# Decoupling the two spins with squares of Cholesky vectors: 4 electrons in 4 orbitals of the nitrite ion

The nitrite ion (NO₂⁻, SMILES O=N[O-], with its heavy atoms numbered from the left). Bond lengths in Å: O1–N, N–O3 1.27. We keep 4 electrons in 4 localized RHF/cc-pVDZ orbitals, and freeze the other 20. Filled in the mean field: 1 = σ(N–O3), 2 = π(N–O3). Empty: 3 = π*(O1–N–O3), 4 = σ*(N–O3). The exchange integrals (pq|pq) listed below are rounded up, to keep the repulsion positive.

H = Σ h_pq E_pq + ½ Σ (pq|rs) (E_pq E_rs − δ_qr E_ps), where E_pq = a†_p↑ a_q↑ + a†_p↓ a_q↓. It is defined by these rounded integrals, in units of 5 millihartree, with h_pq = h_qp and (pq|rs) = (qp|rs) = (rs|pq). Any others are zero.
h11 = −588, h22 = −412, h33 = −286, h44 = −314, h14 = 39, h23 = −33
(11|11) = 178, (11|22) = 125, (11|33) = 110, (11|44) = 156, (22|22) = 125, (22|33) = 93, (22|44) = 118, (33|33) = 113, (33|44) = 111, (44|44) = 150
(12|12) = 13, (13|13) = 5, (14|14) = 41, (23|23) = 24, (24|24) = 6, (34|34) = 7
(11|14) = −5, (11|23) = 5, (22|14) = −19, (22|23) = 21, (33|14) = 13, (33|23) = −11, (44|14) = −3, (44|23) = 4
(12|13) = −1, (12|24) = −3, (12|34) = −7, (13|24) = −4, (13|34) = 3, (14|23) = −24

Proved bounds are rounded outwards, and the gaps between them come from the printed numbers. Means, estimates and other approximate numbers below are rounded one at a time, so a list of them can miss its exact total in the last digit, and one that shows as zero may just be small. The bounds and gains that are used to compare choices come from unrounded coefficients, so a proof with rounded ones can differ from them. Choices that are combined are tuned again together, so their gains do not simply add.

The aim is to bound the lowest energy E of 4 electrons from below. Every level has a state with two electrons of each spin. One spin then has 6 states, against 36 for both together. So the plan is to pay for the repulsion between opposite spins with squares, and to solve what is left for each spin exactly.

## A trial state

H is small enough to diagonalize numerically, so we use the ground state and its energy to choose a short trial state, allowing up to seven configurations and 26 determinants in all. For an upper bound, mix these configurations, where |2↑↓0⟩ means a†_1↑ a†_1↓ a†_2↑ a†_3↓ acting on the vacuum, and so on:
φ1 = |2200⟩
φ2 = |↑↑↓↓⟩ − 2|↑↓↑↓⟩ + |↑↓↓↑⟩ + |↓↑↑↓⟩ − 2|↓↑↓↑⟩ + |↓↓↑↑⟩
φ3 = |0202⟩
φ4 = |2020⟩
φ5 = |2↑↓0⟩ − |2↓↑0⟩
φ6 = |↑02↓⟩ − |↓02↑⟩
φ7 = |0022⟩
The determinant |2200⟩ has the energy −2·588 − 2·412 + 178 + 125 + 4·125 − 2·13 = −1223. By the Slater–Condon rules, the lower triangle of ⟨φi|H + 1223|φj⟩ is
φ1: 0
φ2: −144, 4410
φ3: 41, −102, 506
φ4: 24, −102, 0, 196
φ5: −2, 186, 0, −66, 192
φ6: 0, −210, 0, 114, −88, 978
φ7: 0, −144, 24, 41, 0, 118, 716
Take ψ = 200 φ1 + 6 φ2 − 15 φ3 − 26 φ4 − 10 φ5 + 3 φ6 + 3 φ7. Then ⟨ψ|H + 1223|ψ⟩ = −431784 and ⟨ψ|ψ⟩ = 41560, so E ≤ −1223 − 431784/41560 ≤ −1233.38.

## The repulsion between the spins

For one spin, let δn1 be the occupation of orbital 1 less its value in φ1, let T12 = a†_1 a_2 + a†_2 a_1, and so on, and let X_pq be δn_p for p = q and T_pq for p < q. Then
H = −553 + H↑ + H↓ + C, with C = Σ (pq|rs) X_pq↑ X_rs↓.
Here H↑ has all the terms that act only on up electrons, along with the mean field of the down electrons in φ1, and likewise H↓. Eliminate δn4, since the δn add up to zero, and factorize C by Cholesky's method, each time taking the largest remaining diagonal element among the T that excite φ1. With the vectors rounded, and their weights lowered to keep the rest positive,
C = 40.7 L1↑ L1↓ + 9.7 L2↑ L2↓ + 5.9 L3↑ L3↓ + 2.3 L4↑ L4↓ + C′
L1 = T14 − 0.05 δn1 − 0.39 δn2 + 0.39 δn3 − 0.59 T23
L2 = T23 − 0.02 δn1 + 0.78 δn2 − 0.57 δn3
L3 = T24 − 0.5 T12 − 0.67 T13
L4 = T13 − 1.27 T12 − 0.02 T24 + 1.28 T34
Exact elimination shows that the matrix of C′ is positive too, so C′ is a sum of more such terms.

## The plain squares

The square (L↑ + L↓)² shows that L↑ L↓ ≥ −½ L↑² − ½ L↓². Using this for every term cancels the repulsion within each spin too, and leaves each spin the one-electron operator
F = −373 − 100.5 δn1 + 4 δn2 + 45.5 δn3 + 132 δn4 − 5 T14 + 14.5 T23
Its lowest eigenvalue, rounded down and checked in exact arithmetic, gives Onsager's bound, E ≥ −553 − 2·377.68 = −1308.36, which is about 74.98 below the upper bound. In φ1, each T_ia from a filled to an empty orbital has ⟨T_ia²⟩ = 1, so these squares have the mean Σ (ia|ia) = 5 + 41 + 24 + 6 = 76.

## Squares that nearly vanish

Let A be the anti-Hermitian partner of L, with a†_i a_a − a†_a a_i in place of each such T_ia, and no other terms. Then L + A annihilates φ1. For any w > 0 and any y,
w |L↑ + y A↑ + L↓/4w|² = ½ L↑ L↓ + w |L↑ + y A↑|² + L↓²/16w,
where |B|² = B†B, and the same square with the spins exchanged pays for the other half. The plain square has w = ¼ and y = 0. With y near 1, a larger w lowers φ1 less, but lowers the state that L excites more. Suppose that L has the weight K, and that the state excited by its first T lies Δ above φ1 in F. If nothing else mattered, the best values would be w = √(Δ² + K²)/4K and y = Δ/√(Δ² + K²), and would raise the bound by K + Δ − √(Δ² + K²).

That estimate takes each vector alone, and ignores all other states and terms. The last column is what each really adds to those above it, with every w and y tuned (computed, not proved).

| vector | K | Δ | estimated w | estimated gain | computed gain |
| --- | --- | --- | --- | --- | --- |
| L1 | 40.7 | 232.5 | 1.4 | 37.16 | 38.66 |
| L2 | 9.7 | 41.5 | 1.1 | 8.58 | 6.73 |
| L3 | 5.9 | 128 | 5.4 | 5.76 | 7.24 |
| L4 | 2.3 | 146 | 15.9 | 2.28 | 0.03 |

Treat L1, L2 and L3, and keep the plain squares for the rest. Each spin is then left with the matrix F − Σ K (w |L + y A|² + L²/16w − ½ L²). Rounding can spoil the best w and y, so for a proof we tune them three times, with different safety margins, and keep the best rounded set.
Tuning gives (w, y) = (0.39, 0.9) for L1, (w, y) = (0.3, 0.97) for L2 and (w, y) = (1.26, 1.24) for L3. With one spin's occupations written in a row, the diagonal elements of its matrix are then about
1100: −348.5, 1010: −344.0, 0110: −241.9, 1001: −280.2, 0101: −177.6, 0011: −217.8
Its lowest eigenvector has a weight of about 0.67 on the mean field, and its lowest eigenvalue is at least −351.36. So E ≥ −553 − 2·351.36 = −1255.72.

The lower bound is at most 22.34 below the upper bound. Evaluating each nonnegative part in ψ shows where that slack lies.

| part | slack |
| --- | --- |
| the squares for L1 | 6.76 |
| the squares for L2 | 3.04 |
| the squares for L3 | 1.37 |
| the plain squares for the rest of C | 3.44 |
| each spin's matrix, above its lowest eigenvalue | 7.72 |
| rounding of the total and of the rows above | 0.01 |

## Recentring

Each spin can now move away from the mean field without paying for the repulsion between the two spins' displacements. To make it pay, measure each X from a new centre x. Then
C = Σ (pq|rs) [(X↑ − x)_pq (X↓ − x)_rs + x_pq (X↑ + X↓ − x)_rs].
Treat the first term as before, with the same A, and give each spin its own linear term and half of the constant. The best centres are the means of the X in the lowest state, or mixture of states, that results.

In the present eigenvector, the largest means are about −0.33 for δn2, 0.33 for δn3 and −0.93 for T23. With every vector treated, and the centres tuned to suit, going back to the plain square would lose about 2.05 for L4 (computed, not proved). So treat L4 too. For that choice, a numerical search leads to the centres −0.01 for δn1, −0.12 for δn2, 0.12 for δn3, 0.01 for δn4, −0.03 for T14 and 0.02 for T23.
Tuning gives (w, y) = (0.54, 0.83) for L1, (w, y) = (0.35, 0.71) for L2, (w, y) = (1.67, 1.06) for L3 and (w, y) = (0.56, 1.04) for L4. With one spin's occupations written in a row, the diagonal elements of its matrix are then about
1100: −345.6, 1010: −341.3, 0110: −243.7, 1001: −282.0, 0101: −191.9, 0011: −238.2
Its lowest eigenvector has a weight of about 1.00 on the mean field, and its lowest eigenvalue is at least −345.94. So E ≥ −553 − 2·345.94 = −1244.88.

The lower bound is at most 11.50 below the upper bound. Evaluating each nonnegative part in ψ shows where that slack lies.

| part | slack |
| --- | --- |
| the squares for L1 | 3.62 |
| the squares for L2 | 2.86 |
| the squares for L3 | 0.63 |
| the squares for L4 | 0.53 |
| the plain squares for the rest of C | 1.59 |
| each spin's matrix, above its lowest eigenvalue | 2.25 |
| rounding of the total and of the rows above | 0.02 |

## Result

So −1244.88 ≤ E ≤ −1233.38 is proved for this Hamiltonian. The window is 11.50 wide (about 58 millihartree), against the 10.38 by which the upper bound lies below the mean-field determinant. Diagonalizing in floating point gives E ≈ −1233.70, which isn't part of the proof.

# The same method for one O–O σ bond and two lone pairs of hydrogen peroxide with its H3–O1–O2–H4 dihedral at 60°

Hydrogen peroxide (H₂O₂, SMILES OO, with its heavy atoms numbered from the left), turned about its O1–O2 bond so that the dihedral H3–O1–O2–H4 is 60° (from 180°). Bond lengths in Å: O1–O2 1.42. We keep 6 electrons in 4 delocalized RHF/6-31G orbitals, named by their main parts, and freeze the other 12. Filled in the mean field: 1 = sp(O1) + σ(O1–O2), 2 = sp(O1) − σ(O1–O2), 3 = p(O1). Empty: 4 = σ*(O1–O2). The exchange integrals (pq|pq) listed below are rounded up, to keep the repulsion positive.

H = Σ h_pq E_pq + ½ Σ (pq|rs) (E_pq E_rs − δ_qr E_ps), where E_pq = a†_p↑ a_q↑ + a†_p↓ a_q↓. It is defined by these rounded integrals, in millihartree, with h_pq = h_qp and (pq|rs) = (qp|rs) = (rs|pq). Any others are zero.
h11 = −4239, h22 = −3688, h33 = −3820, h44 = −3054, h12 = −229, h13 = −6, h14 = −542, h23 = 5, h24 = 434
(11|11) = 769, (11|22) = 637, (11|33) = 677, (11|44) = 658, (22|22) = 668, (22|33) = 630, (22|44) = 605, (33|33) = 793, (33|44) = 578, (44|44) = 710
(12|12) = 134, (13|13) = 97, (14|14) = 130, (23|23) = 47, (24|24) = 155, (34|34) = 27
(11|12) = 30, (11|13) = 1, (11|14) = 128, (11|23) = −2, (11|24) = −36, (11|34) = 1, (22|12) = 64, (22|14) = 38, (22|23) = −1, (22|24) = −74, (33|12) = 88, (33|13) = 4, (33|14) = 136, (33|23) = −1, (33|24) = −126, (33|34) = 1, (44|12) = −60, (44|13) = 1, (44|14) = 32, (44|23) = −1, (44|24) = 32, (44|34) = 1
(12|13) = −1, (12|14) = 41, (12|24) = −97, (12|34) = −1, (13|14) = 1, (13|23) = 42, (13|24) = −1, (13|34) = 32, (14|23) = −1, (14|24) = −84, (23|34) = −6, (24|34) = 1

The aim is to bound the lowest energy E of 6 electrons from below. Every level has a state with three electrons of each spin. One spin then has 4 states, against 16 for both together.

## A trial state

H is small enough to diagonalize numerically, so we use the ground state and its energy to choose a short trial state, allowing up to seven configurations and 26 determinants in all. For an upper bound, mix these configurations, where |↑↓22⟩ means a†_1↑ a†_2↓ a†_3↑ a†_3↓ a†_4↑ a†_4↓ acting on the vacuum, and so on:
φ1 = |2220⟩
φ2 = |2022⟩
φ3 = |↑↓22⟩ − |↓↑22⟩
φ4 = |0222⟩
The determinant |2220⟩ has the energy −2·4239 − 2·3688 − 2·3820 + 769 + 668 + 793 + 4·637 + 4·677 + 4·630 − 2·134 − 2·97 − 2·47 = −14044. By the Slater–Condon rules, the lower triangle of ⟨φi|H + 14044|φj⟩ is
φ1: 0
φ2: 155, 1234
φ3: 168, −202, 3224
φ4: 130, 134, −134, 1885
Take ψ = 50 φ1 − 6 φ2 − 3 φ3 − 3 φ4. Then ⟨ψ|H + 14044|ψ⟩ = −96855 and ⟨ψ|ψ⟩ = 2563, so E ≤ −14044 − 96855/2563 ≤ −14081.7.

## The repulsion between the spins

For one spin, let δn1 be the occupation of orbital 1 less its value in φ1, let T12 = a†_1 a_2 + a†_2 a_1, and so on, and let X_pq be δn_p for p = q and T_pq for p < q. Then
H = −6118 + H↑ + H↓ + C, with C = Σ (pq|rs) X_pq↑ X_rs↓.
Eliminate δn4, since the δn add up to zero, and factorize C by Cholesky's method, each time taking the largest remaining diagonal element among the T that excite φ1. With the vectors rounded, and their weights lowered to keep the rest positive,
C = 153 L1↑ L1↓ + 84 L2↑ L2↓ + 26 L3↑ L3↓ + C′
L1 = T24 − 0.44 δn1 − 0.68 δn2 − 1.02 δn3 − 0.63 T12 − 0.01 T13 − 0.54 T14 + 0.01 T34
L2 = T14 + 0.7 δn1 − 0.59 δn2 + 0.23 δn3 − 0.13 T12 − 0.01 T23 − 0.02 T24 + 0.01 T34
L3 = T34 + 0.02 δn2 + 0.05 δn3 + 1.19 T13 − 0.22 T23 − 0.02 T24
Exact elimination shows that the matrix of C′ is positive too, so C′ is a sum of more such terms.

## The plain squares

The square (L↑ + L↓)² shows that L↑ L↓ ≥ −½ L↑² − ½ L↓². Using this for every term cancels the repulsion within each spin too, and leaves each spin the one-electron operator
F = −4119 − 638 δn1 − 320 δn2 − 102 δn3 + 117 δn4 + 109 T12 + 1.5 T13 + 14.5 T14 − 2 T23 − 34.5 T24 + 2.5 T34
Its lowest eigenvalue, rounded down and checked in exact arithmetic, gives Onsager's bound, E ≥ −6118 − 2·4121.8 = −14361.6, which is about 279.9 below the upper bound. In φ1, each T_ia from a filled to an empty orbital has ⟨T_ia²⟩ = 1, so these squares have the mean Σ (ia|ia) = 130 + 155 + 27 = 312.

## Squares that nearly vanish

The last column is what each really adds to those above it, with every w and y tuned (computed, not proved).

| vector | K | Δ | estimated w | estimated gain | computed gain |
| --- | --- | --- | --- | --- | --- |
| L1 | 153 | 437 | 0.8 | 127.0 | 146.8 |
| L2 | 84 | 755 | 2.3 | 79.3 | 76.2 |
| L3 | 26 | 219 | 2.1 | 24.5 | 22.5 |

Treat L1, L2 and L3, and keep the plain squares for the rest.
Tuning gives (w, y) = (0.5, 0.96) for L1, (w, y) = (1.51, 1.03) for L2 and (w, y) = (0.62, 0.99) for L3. With one spin's occupations written in a row, the diagonal elements of its matrix are then about
1110: −3996, 1101: −3987, 1011: −3968, 0111: −3981
Its lowest eigenvector has a weight of about 0.91 on the mean field, and its lowest eigenvalue is at least −3999.1. So E ≥ −6118 − 2·3999.1 = −14116.2.

The lower bound is at most 34.5 below the upper bound.

| part | slack |
| --- | --- |
| the squares for L1 | 8.6 |
| the squares for L2 | 7.6 |
| the squares for L3 | 5.7 |
| the plain squares for the rest of C | 6.3 |
| each spin's matrix, above its lowest eigenvalue | 6.2 |
| rounding of the total and of the rows above | 0.1 |

## Recentring

Each spin can now move away from the mean field without paying for the repulsion between the two spins' displacements. To make it pay, measure each X from a new centre x.

In the present eigenvector, the largest means are about 0.09 for δn4, 0.50 for T24 and −0.31 for T34. A numerical search leads to the centres −0.04 for δn2, −0.02 for δn3, 0.06 for δn4, 0.03 for T12, −0.01 for T13, 0.01 for T14, 0.02 for T23 and −0.02 for T34.
Tuning gives (w, y) = (0.57, 0.93) for L1, (w, y) = (1.27, 1.02) for L2 and (w, y) = (0.71, 1) for L3. With one spin's occupations written in a row, the diagonal elements of its matrix are then about
1110: −3994, 1101: −3991, 1011: −3982, 0111: −3898
Its lowest eigenvector has a weight of about 0.96 on the mean field, and its lowest eigenvalue is at least −3994.4. So E ≥ −6118 − 2·3994.4 = −14106.8.

The lower bound is at most 25.1 below the upper bound.

| part | slack |
| --- | --- |
| the squares for L1 | 5.5 |
| the squares for L2 | 7.2 |
| the squares for L3 | 5.2 |
| the plain squares for the rest of C | 6.5 |
| each spin's matrix, above its lowest eigenvalue | 0.7 |

## Result

So −14106.8 ≤ E ≤ −14081.7 is proved for this Hamiltonian. The window is 25.1 millihartree wide, against the 37.7 by which the upper bound lies below the mean-field determinant. Diagonalizing in floating point gives E ≈ −14082.4, which isn't part of the proof.

# The same method for 6 electrons in 5 orbitals of nitrosamine

Nitrosamine (H₂N₂O, SMILES NN=O, with its heavy atoms numbered from the left). It lies in the xy plane. Bond lengths in Å: N1–N2 1.31; N2–O 1.22. We keep 6 electrons in 5 localized RHF/6-31G* orbitals, and freeze the other 18. Filled in the mean field: 1 = sp(O), 2 = πz(N2–O), 3 = p(O). Empty: 4 = πz*(N1–N2–O), 5 = outer p(O). Outer orbitals lie beyond the valence shells. The exchange integrals (pq|pq) listed below are rounded up, to keep the repulsion positive.

H = Σ h_pq E_pq + ½ Σ (pq|rs) (E_pq E_rs − δ_qr E_ps), where E_pq = a†_p↑ a_q↑ + a†_p↓ a_q↓. It is defined by these rounded integrals, in millihartree, with h_pq = h_qp and (pq|rs) = (qp|rs) = (rs|pq). Any others are zero.
h11 = −4274, h22 = −3465, h33 = −3798, h44 = −2483, h55 = −2085, h13 = 3, h15 = 82, h24 = −687, h35 = 793
(11|11) = 865, (11|22) = 603, (11|33) = 732, (11|44) = 454, (11|55) = 615, (22|22) = 610, (22|33) = 601, (22|44) = 521, (22|55) = 513, (33|33) = 773, (33|44) = 466, (33|55) = 636, (44|44) = 573, (44|55) = 414, (55|55) = 568
(12|12) = 79, (13|13) = 124, (14|14) = 46, (15|15) = 40, (23|23) = 28, (24|24) = 151, (25|25) = 12, (34|34) = 13, (35|35) = 146, (45|45) = 7
(11|13) = 1, (11|15) = −23, (11|24) = 190, (11|35) = −196, (22|13) = −1, (22|15) = −14, (22|24) = 82, (22|35) = −124, (33|13) = −3, (33|15) = −17, (33|24) = 150, (33|35) = −198, (44|15) = −8, (44|24) = −46, (44|35) = −74, (55|13) = 17, (55|15) = −18, (55|24) = 112, (55|35) = −143
(12|14) = 58, (12|23) = −1, (12|25) = −2, (12|45) = −2, (13|15) = −41, (13|35) = −1, (14|25) = −2, (14|34) = −1, (14|45) = −1, (15|24) = −8, (15|35) = 15, (23|25) = −5, (23|34) = 17, (23|45) = −7, (24|35) = −75, (25|34) = −6, (25|45) = 7, (34|45) = −6

The aim is to bound the lowest energy E of 6 electrons from below. Every level has a state with three electrons of each spin. One spin then has 10 states, against 100 for both together.

## A trial state

H is small enough to diagonalize numerically, so we use the ground state and its energy to choose a short trial state, allowing up to seven configurations and 26 determinants in all. For an upper bound, mix these configurations, where |2↑2↓0⟩ means a†_1↑ a†_1↓ a†_2↑ a†_3↑ a†_3↓ a†_4↓ acting on the vacuum, and so on:
φ1 = |22200⟩
φ2 = |20220⟩
φ3 = |22002⟩
φ4 = |2↑↑↓↓⟩ − |2↑↓↓↑⟩ − |2↓↑↑↓⟩ + |2↓↓↑↑⟩
φ5 = |2↑2↓0⟩ − |2↓2↑0⟩
φ6 = |02220⟩
φ7 = |20022⟩
The determinant |22200⟩ has the energy −2·4274 − 2·3465 − 2·3798 + 865 + 610 + 773 + 4·603 + 4·732 + 4·601 − 2·79 − 2·124 − 2·28 = −13544. By the Slater–Condon rules, the lower triangle of ⟨φi|H + 13544|φj⟩ is
φ1: 0
φ2: 151, 887
φ3: 146, 0, 2601
φ4: 288, 286, 286, 7868
φ5: 0, −256, 0, −206, 1048
φ6: 46, 79, 0, 0, −116, 1976
φ7: 0, 146, 151, 288, 0, 0, 3612
Take ψ = 100 φ1 − 17 φ2 − 5 φ3 − 3 φ4 − 4 φ5 − 2 φ6 + φ7. Then ⟨ψ|H + 13544|ψ⟩ = −436830 and ⟨ψ|ψ⟩ = 10387, so E ≤ −13544 − 436830/10387 ≤ −13586.0.

## The repulsion between the spins

For one spin, let δn1 be the occupation of orbital 1 less its value in φ1, let T12 = a†_1 a_2 + a†_2 a_1, and so on, and let X_pq be δn_p for p = q and T_pq for p < q. Then
H = −6120 + H↑ + H↓ + C, with C = Σ (pq|rs) X_pq↑ X_rs↓.
Eliminate δn5, since the δn add up to zero, and factorize C by Cholesky's method, each time taking the largest remaining diagonal element among the T that excite φ1. With the vectors rounded, and their weights lowered to keep the rest positive,
C = 150 L1↑ L1↓ + 107 L2↑ L2↓ + 45 L3↑ L3↓ + 38 L4↑ L4↓ + 12 L5↑ L5↓ + 9 L6↑ L6↓ + C′
L1 = T24 + 0.52 δn1 − 0.2 δn2 + 0.25 δn3 − 1.05 δn4 − 0.05 T15 − 0.5 T35
L2 = T35 − 0.13 δn1 + 0.04 δn2 − 0.33 δn3 − 0.09 δn4 − 0.01 T13 + 0.1 T15
L3 = T14 + 1.26 T12 − 0.04 T25 − 0.02 T34 − 0.02 T45
L4 = T15 + 0.01 δn1 + 0.05 δn2 + 0.17 δn3 + 0.08 δn4 − 1.06 T13 − 0.01 T24 + 0.01 T35
L5 = T34 + 0.09 T12 − 0.01 T14 + 1.31 T23 − 0.46 T25 − 0.46 T45
L6 = T25 + 0.08 T12 − 0.03 T14 + 0.24 T23 − 0.05 T34 + 0.47 T45
Exact elimination shows that the matrix of C′ is positive too, so C′ is a sum of more such terms.

## The plain squares

The square (L↑ + L↓)² shows that L↑ L↓ ≥ −½ L↑² − ½ L↓². Using this for every term cancels the repulsion within each spin too, and leaves each spin the one-electron operator
F = −3916 − 451 δn1 − 277 δn2 − 128 δn3 + 4 δn4 + 1056.5 δn5 − 8.5 T13 − 3.5 T15 + 98 T24 − 46.5 T35
Its lowest eigenvalue, rounded down and checked in exact arithmetic, gives Onsager's bound, E ≥ −6120 − 2·3948.7 = −14017.4, which is about 431.4 below the upper bound. In φ1, each T_ia from a filled to an empty orbital has ⟨T_ia²⟩ = 1, so these squares have the mean Σ (ia|ia) = 46 + 40 + 151 + 12 + 13 + 146 = 408.

## Squares that nearly vanish

The last column is what each really adds to those above it, with every w and y tuned (computed, not proved).

| vector | K | Δ | estimated w | estimated gain | computed gain |
| --- | --- | --- | --- | --- | --- |
| L1 | 150 | 281 | 0.5 | 112.5 | 116.0 |
| L2 | 107 | 1184.5 | 2.8 | 102.2 | 94.8 |
| L3 | 45 | 455 | 2.5 | 42.8 | 81.3 |
| L4 | 38 | 1507.5 | 9.9 | 37.5 | 28.3 |
| L5 | 12 | 132 | 2.8 | 11.5 | 2.9 |
| L6 | 9 | 1333.5 | 37.0 | 9.0 | 5.0 |

Treat L1, L2, L3, L4 and L6, and keep the plain squares for the rest.
Tuning gives (w, y) = (0.35, 0.91) for L1, (w, y) = (1.14, 1) for L2, (w, y) = (1.11, 1.45) for L3, (w, y) = (0.54, 1.02) for L4 and (w, y) = (0.8, 0.86) for L6. With one spin's occupations written in a row, the lowest diagonal elements of its matrix are then about
11100: −3780, 11010: −3784, 10110: −3756, 01110: −3743, 11001: −3166, 10011: −3154, 01011: −3179, 00111: −2661
Its lowest eigenvector has a weight of about 0.87 on the mean field, and its lowest eigenvalue is at least −3786.3. So E ≥ −6120 − 2·3786.3 = −13692.6.

The lower bound is at most 106.6 below the upper bound.

| part | slack |
| --- | --- |
| the squares for L1 | 27.2 |
| the squares for L2 | 6.2 |
| the squares for L3 | 25.4 |
| the squares for L4 | 9.0 |
| the squares for L6 | 1.8 |
| the plain squares for the rest of C | 24.4 |
| each spin's matrix, above its lowest eigenvalue | 12.6 |

## Recentring

Each spin can now move away from the mean field without paying for the repulsion between the two spins' displacements. To make it pay, measure each X from a new centre x.

In the present eigenvector, the largest means are about −0.13 for δn2, 0.13 for δn4 and −0.66 for T24. With every vector treated, and the centres tuned to suit, going back to the plain square would lose about 8.0 for L5 (computed, not proved). So treat L5 too. For that choice, a numerical search leads to the centres −0.05 for δn2, −0.09 for δn3, 0.13 for δn4, 0.01 for δn5, 0.02 for T24 and −0.02 for T35.
Tuning gives (w, y) = (0.48, 0.8) for L1, (w, y) = (1.55, 0.98) for L2, (w, y) = (0.92, 0.93) for L3, (w, y) = (0.9, 0.97) for L4, (w, y) = (0.43, 0.92) for L5 and (w, y) = (1.14, 1.03) for L6. With one spin's occupations written in a row, the lowest diagonal elements of its matrix are then about
11100: −3759, 11010: −3760, 10110: −3749, 01110: −3555, 11001: −3331, 10101: −2666, 10011: −3357, 01011: −3216
Its lowest eigenvector has a weight of about 0.97 on the mean field, and its lowest eigenvalue is at least −3761.4. So E ≥ −6120 − 2·3761.4 = −13642.8.

The lower bound is at most 56.8 below the upper bound.

| part | slack |
| --- | --- |
| the squares for L1 | 15.4 |
| the squares for L2 | 4.7 |
| the squares for L3 | 10.4 |
| the squares for L4 | 5.7 |
| the squares for L5 | 5.5 |
| the squares for L6 | 1.3 |
| the plain squares for the rest of C | 10.3 |
| each spin's matrix, above its lowest eigenvalue | 3.5 |

## Result

So −13642.8 ≤ E ≤ −13586.0 is proved for this Hamiltonian. The window is 56.8 millihartree wide, against the 42 by which the upper bound lies below the mean-field determinant. Diagonalizing in floating point gives E ≈ −13587.2, which isn't part of the proof.